Magnetization curves of an Ising model on the square-octagon lattice, with J₁, J₂, J₄ and J₅

The infinite square-octagon lattice consists of the integer points (x, y) with exactly one coordinate divisible by 3, with metric R² = x² + y². Each site has a spin σ = ±1, and H = Σ J σᵢσⱼ, counting each pair once, with couplings labelled by symmetry class.

class | R² | example | pairs per site
1 | 1 | (1,0) to (2,0) | 1/2
2 | 2 | (1,0) to (0,1) | 1
4 | 5 | (2,0) to (0,1) | 2
5 | 8 | (2,0) to (0,2) | 1

Bound the least energy per site E₀ at each magnetization M from 0 to 1, for (J₁, J₂, J₄, J₅) = (5, 4, 2, 3), (3, 2, 1, −1), (6, −2, 1, 2) and (20, 11, 4, 2).

With spatial averages M = ⟨σ⟩ and C = ⟨σᵢσⱼ⟩, the energy per site is E = (1/2)J₁C₁ + J₂C₂ + 2J₄C₄ + J₅C₅. An inequality that holds in every state of a small cluster can be averaged over all the cluster's symmetry images. That makes it a linear constraint on these moments in any configuration, periodic or not. Below, a, b, c, … are the values on a cluster's sites, in order, and brackets give the classes of their pairs. Coexisting domains of two structures attain the chord between their points (M, E). Kanamori's method proves a chord to be E₀ by writing E minus the chord as a sum of nonnegative terms.

For (5, 4, 2, 3), E = (5/2)C₁ + 4C₂ + 4C₄ + 3C₅. A search of periodic cells suggests these structures, with moments (M, C₁, C₂, C₄, C₅):
I: σ = −1 only where x ≡ 1, 2 mod 3 (4-site cell); (0, 1, −1, −1, −1); E = −17/2
II: σ = −1 only where y ≡ 1 mod 3 (4-site cell); (1/2, 0, 0, 0, 0); E = 0
III: σ = +1 everywhere; (1, 1, 1, 1, 1); E = 27/2

On the pair a (2,0), b (0,2) [in class 5], L₁ = ⟨(1−a)(1−b)⟩ = 1 − 2M + C₅ ≥ 0.
On (2,0), (0,1) [in class 4], L₂ = ⟨(1−a)(1−b)⟩ = 1 − 2M + C₄ ≥ 0.
On (1,0), (0,1) [in class 2], L₃ = ⟨(1−a)(1−b)⟩ = 1 − 2M + C₂ ≥ 0.
On the 4-site cluster a (1,0), b (2,0), c (0,1), d (0,2) [ab, cd in class 1; ac in 2; ad, bc in 4; bd in 5], ⟨(a+b+c+d−1)²⟩ = 5 − 8M + 4C₁ + 2C₂ + 4C₄ + 2C₅ ≥ 1, as the sum is odd, so L₄ = 2 − 4M + 2C₁ + C₂ + 2C₄ + C₅ ≥ 0.
Chord I–II is exact, as E − (17M − 17/2) = (7/4)L₁ + (3/2)L₂ + (11/4)L₃ + (5/4)L₄ ≥ 0.
On (1,0), (2,0) [in class 1], L₅ = ⟨(1−a)(1−b)⟩ = 1 − 2M + C₁ ≥ 0.
Chord II–III is exact, as E − (27M − 27/2) = 3L₁ + 4L₂ + 4L₃ + (5/2)L₅ ≥ 0.

So in a field, with energy E − hM, M = 0 for 0 < h < 17, M = 1/2 for 17 < h < 27 and M = 1 for h > 27. A linear program at fixed M also bounds E₀, starting from the range that the one-site moment leaves each term alone (Fréchet's inequalities). The table gives its bound at the M of I and II as larger clusters are admitted, and the worst gap there, relative to the 17/2 by which I beats a random arrangement with the same M, which has E = 0.

M | 0 | 1/2 | gap
each term alone (Fréchet) | −27/2 | 0 | 59%
plus L on ≤ 4 sites | −17/2 | 0 | 0

For (3, 2, 1, −1), E = (3/2)C₁ + 2C₂ + 2C₄ − C₅. The candidates are:
IV: σ = −1 only where y ≡ 0 mod 2 (8-site cell); (0, 0, −1, 0, 1); E = −3
V: σ = −1 only where 2x + 3y ≡ 0, 2 mod 6 (8-site cell); (1/4, −1/2, −1/2, 0, 1/2); E = −9/4
VI: σ = −1 only at (0,−1), (0,1), (2,3), (4,3), with periods (6,0), (0,6) (16-site cell); (1/2, 0, 0, 0, 1); E = −1
III: M = 1, E = 9/2

On (1,0), (2,0), (0,2) [ab in 1; ac in 4; bc in 5], (a+b−c)² ≥ 1 gives L₆ = 1 + C₁ − C₄ − C₅ ≥ 0.
On (1,0), (2,0), (0,1) [ab in 1; ac in 2; bc in 4], (a+b+c)² ≥ 1 gives L₇ = 1 + C₁ + C₂ + C₄ ≥ 0.
On (2,0), (0,1), (2,3) [ab in 4; bc in 5; ac in a further class 6′, with R² = 9], (a+b−c)² ≥ 1 gives 1 + C₄ − C₅ − C₆′ ≥ 0. On a (1,0), b (2,0), c (0,1), d (3,1) [ab in 1; ac, bd in 2; ad, bc in 4; cd in 6′], ⟨(a+b+c+d−1)²⟩ = 5 − 8M + 2C₁ + 4C₂ + 4C₄ + 2C₆′ ≥ 1, so 2 − 4M + C₁ + 2C₂ + 2C₄ + C₆′ ≥ 0. Adding these two cancels C₆′ and leaves L₈ = 3 − 4M + C₁ + 2C₂ + 3C₄ − C₅ ≥ 0.
Chord IV–V is exact, as E − (3M − 3) = (1/4)L₃ + (3/8)L₆ + (1/2)L₇ + (5/8)L₈ ≥ 0.
Chord V–VI is exact, as E − (5M − 7/2) = (1/2)L₃ + (1/2)L₅ + (1/4)L₆ + (3/4)L₈ ≥ 0.
Chord VI–III is exact, as E − (11M − 13/2) = 3L₂ + 2L₃ + (1/2)L₅ + L₆ ≥ 0.
So M = 0 for 0 < h < 3, M = 1/4 for 3 < h < 5, M = 1/2 for 5 < h < 11 and M = 1 for h > 11. At M = 0 the linear program's bound, with Fréchet's inequalities always kept, drops from −3 to −10/3 without L₇ and −7/2 without L₈. No other single L matters there.

For (6, −2, 1, 2), E = 3C₁ − 2C₂ + 2C₄ + 2C₅. The candidates are:
VII: σ = −1 only where x + y ≡ 0 mod 2 (8-site cell); (0, −1, 1, −1, 1); E = −5
VIII: σ = −1 only at (0,−1), (−1,0), (1,0), (0,1), with periods (6,0), (0,6) (16-site cell); (1/2, 0, 1, 0, 0); E = −2
III: M = 1, E = 5

On the sites of L₇, (a+b−c)² ≥ 1 gives L₉ = 1 + C₁ − C₂ − C₄ ≥ 0.
On a (2,0), b (0,1), c (3,1), d (0,2), e (2,3), add these lines, whose means follow the arrows:
  −(a + b + d + e) → −4M
  bd → C₁
  −ac → −C₂
  ab + ce + de → 3C₄
  ad + be → 2C₅
Over 2⁵ states the least sum is −3, so L₁₀ = 3 − 4M + C₁ − C₂ + 3C₄ + 2C₅ ≥ 0.
Chord VII–VIII is exact, as E − (6M − 5) = L₅ + L₉ + L₁₀ ≥ 0.
Chord VIII–III is exact, as E − (14M − 9) = 2L₁ + 2L₂ + 3L₅ + 2(1 − C₂) ≥ 0.
So M = 0 for 0 < h < 6, M = 1/2 for 6 < h < 14 and M = 1 for h > 14. At M = 0 the linear program's bound drops from −5 to −19/3 without L₉ and −13/2 without L₁₀. No other single L matters there.

For (20, 11, 4, 2), E = 10C₁ + 11C₂ + 8C₄ + 2C₅. The candidates are:
IX: σ = −1 only where 3x + y ≡ 0, 1, 5 mod 6 (8-site cell); (0, −1, −1, 1, −1); E = −15
V: M = 1/4, E = −19/2
II: M = 1/2, E = 0
III: M = 1, E = 31

Chord IX–V is exact, as E − (22M − 15) = 5L₃ + 3L₄ + L₆ + 3L₇ ≥ 0.
On a (1,0), b (2,0), c (0,1), d (3,1), e (0,2), f (3,2), add:
  −(e + f) − 2(a + b + c + d) → −10M
  ab + ce + df → 3C₁
  ac + bd → 2C₂
  ad + ae + bc + bf → 4C₄
  cd − ef → 0, in class 6′
Over 2⁶ states the least sum is −5, so L₁₁ = 5 − 10M + 3C₁ + 2C₂ + 4C₄ ≥ 0.
Chord V–II is exact, as E − (38M − 19) = 7L₃ + 2L₄ + 3L₅ + L₁₁ ≥ 0.
Chord II–III is exact, as E − (62M − 31) = 2L₁ + 8L₂ + 11L₃ + 10L₅ ≥ 0.
So M = 0 for 0 < h < 22, M = 1/4 for 22 < h < 38, M = 1/2 for 38 < h < 62 and M = 1 for h > 62. At M = 0 the linear program's bound drops from −15 to −17 without L₇. No other single L matters there.

The searches whose results were kept took 0.2 s, with candidate clusters and inequalities already listed.